Sturmian bounds for H₈⁷⁺ as a piece of the square lattice

Nuclei 1–8, each of charge 1, are fixed in the xy plane at (0,1), (1,1), (2,0), (2,1), (3,1), (3,2), (4,1) and (5,1), in units of 0.8. An electron in ℝ³, at distances r₁, …, r₈ from them, has H = −½Δ − 1/r₁ − … − 1/r₈ in atomic units. We enclose its ground energy E.

Bounds are rounded outwards (lower ones down, upper ones up), and the ratios Mv/v up for E's lower bound and down for its upper one. Gaps and percentages of −E come from the printed bounds.

The point group C₂h makes the sites within {1,8}, {2,7}, {3,6} and {4,5} equivalent. The table gives the distances Rᵢⱼ, the potential of the other charges Zⱼ, and ⟨H⟩ (rounded up) in each nucleus's own 1s orbital. Distances, overlaps and matrices are shown rounded, but used unrounded.
site | to 1 | to 2 | to 3 | to 4 | to 5 | to 6 | to 7 | to 8 | Σ Zⱼ/Rᵢⱼ | 1s energy
1 | 0 | 0.8 | 1.79 | 1.6 | 2.4 | 2.53 | 3.2 | 4 | 3.81 | −3.72
2 | 0.8 | 0 | 1.13 | 0.8 | 1.6 | 1.79 | 2.4 | 3.2 | 5.30 | −4.56
3 | 1.79 | 1.13 | 0 | 0.8 | 1.13 | 1.79 | 1.79 | 2.53 | 5.09 | −4.60
4 | 1.6 | 0.8 | 0.8 | 0 | 0.8 | 1.13 | 1.6 | 2.4 | 6.30 | −5.09
Site 4 gives E ≤ −5.09, and merging all 8 units of charge gives E ≥ −32.

In the inner product of −½Δ + k²/2, k/rᵢ = Σₙ Pᵢₙ/n, where Pᵢₙ projects on the n² Sturmians of shell n about site i (hydrogen orbitals, all with exponent k). So H ≥ −k²/2 exactly when K = Σ ZᵢPᵢₙ/n is at most k (Birman–Schwinger). Past shell N, replacing 1/n by 1/(N+1) raises K and gives a lower bound on E, while replacing it by 0 gives an upper bound. As Σₙ Pᵢₙ = 1, either leaves a finite matrix.

For N = 1, K ≤ 4 + ½Σ ZᵢPᵢ₁, and that sum's nonzero eigenvalues are those of Mᵢⱼ = S(Rᵢⱼ)Zⱼ, with the overlap S(R) = (1+kR)e^(−kR). For a positive v, the top one lies between the least and greatest (Mv)ᵢ/vᵢ (Collatz–Wielandt). At k = 4.7, S(0.8) = 0.111, S(1.13) = 0.031, S(1.6) = 0.0046, S(1.79) = 0.0021 and the rest are under 0.0005. Here are M, with its columns summed over equivalent sites, and a v:
M | 1,8 | 2,7 | 3,6 | 4,5 | v | Mv/v
1 | 1.000 | 0.111 | 0.002 | 0.005 | 1 | 1.118
2 | 0.111 | 1.000 | 0.033 | 0.115 | 1 | 1.260
3 | 0.002 | 0.033 | 1.002 | 0.142 | 1 | 1.180
4 | 0.005 | 0.115 | 0.142 | 1.111 | 1 | 1.373
So K ≤ 4 + 1.373/2 ≤ 4.7, and E ≥ −11.045.
For the upper bound, K ≥ Σ ZᵢPᵢ₁. At k = 2.35, S(0.8) = 0.439, S(1.13) = 0.256, S(1.6) = 0.111, S(1.79) = 0.078, S(2.4) = 0.024, S(2.53) = 0.018, S(3.2) = 0.0046 and S(4) = 0.00086. Here are M, with its columns summed over equivalent sites, and a v:
M | 1,8 | 2,7 | 3,6 | 4,5 | v | Mv/v
1 | 1.001 | 0.444 | 0.096 | 0.134 | 5 | 2.457
2 | 0.444 | 1.024 | 0.334 | 0.550 | 10 | 2.350
3 | 0.096 | 0.334 | 1.078 | 0.696 | 10 | 2.433
4 | 0.134 | 0.550 | 0.696 | 1.439 | 14 | 2.377
So K reaches 2.350 ≥ 2.35, and E ≤ −2.76125.

More shells, with k tuned, give these bounds in interval arithmetic. Only functions invariant under C₂h are needed, as the ground state is positive.
N | functions | tail 8/(N+1) | lower | upper | gap/(−E) | time
1 | 4 | 4 | −10.8 | −2.8 | 126% | 70 ms
2 | 16 | 8/3 | −7.38 | −4.28 | 49% | 50 ms
3 | 40 | 2 | −6.66 | −5.30 | 21% | 50 ms
4 | 80 | 8/5 | −6.45 | −5.84 | 9.6% | 30 ms
6 | 224 | 8/7 | −6.37 | −6.25 | 1.9% | 0.2 s
8 | 480 | 8/9 | −6.348 | −6.319 | 0.46% | 0.5 s
12 | 1456 | 8/13 | −6.3423 | −6.3356 | 0.11% | 5.1 s
13 | 1820 | 4/7 | −6.3419 | −6.3366 | 0.084% | 7.2 s
From N = 8 to 13 the gap falls like N^−3.5. The upper bound passes site 4's −5.09 by N = 3. An uncertified Ritz calculation in 380 Gaussians gives −6.3399.

A cut only misprices the weight beyond it. Here, uncertified, are the N = 13 trial state's weights ⟨Pᵢₙ⟩ in percent, the Gaussians' ⟨1/rᵢ⟩ = −∂E/∂Zᵢ, and the same derivative of the N = 2 lower bound.
site | n=1 | 2 | 3 | 4 | 5 | 6 | 7 | n>7 | ⟨1/rᵢ⟩ | at N=2
1 | 0.7 | 4.4 | 14.3 | 25.7 | 26.4 | 15.7 | 6.4 | 6.4 | 0.530 | 1.00
2 | 9.9 | 23.7 | 32.2 | 21.0 | 8.2 | 2.6 | 1.0 | 1.4 | 0.902 | 1.27
3 | 14.9 | 34.9 | 33.2 | 12.1 | 3.1 | 0.7 | 0.4 | 0.7 | 1.06 | 1.37
4 | 41.9 | 38.0 | 15.6 | 2.9 | 1.0 | 0.2 | 0.1 | 0.3 | 1.51 | 1.89
So ⟨−½Δ⟩ ≈ −6.340 + 2×0.530 + 2×0.902 + 2×1.06 + 2×1.51 ≈ 1.7. Cutting only some sites from 8 shells to 2 drops the lower bound from −6.348 to −6.897 for {1,8} (8.7% of −E), −6.535 for {2,7} (3.0%), −6.440 for {3,6} (1.5%) and −6.376 for {4,5} (0.44%).

Multiplying every length by t, at N = 8, with the nuclear repulsion U ≥ 20.49/t:
t | E | gap/(−E) | E + U at least
0.25 | [−15.517, −15.504] | 0.084% | 66.4
0.5 | [−10.280, −10.263] | 0.17% | 30.7
0.75 | [−7.809, −7.787] | 0.28% | 19.5
1 | [−6.348, −6.319] | 0.46% | 14.1
1.25 | [−5.376, −5.339] | 0.69% | 11.0
1.5 | [−4.679, −4.631] | 1.0% | 8.98
2 | [−3.745, −3.665] | 2.2% | 6.50
E rises with t (Lieb–Simon), so each row's lower bound holds out to the next, starting from −32 at t = 0. That keeps E + U above hydrogen's −0.5 for all t ≤ 2.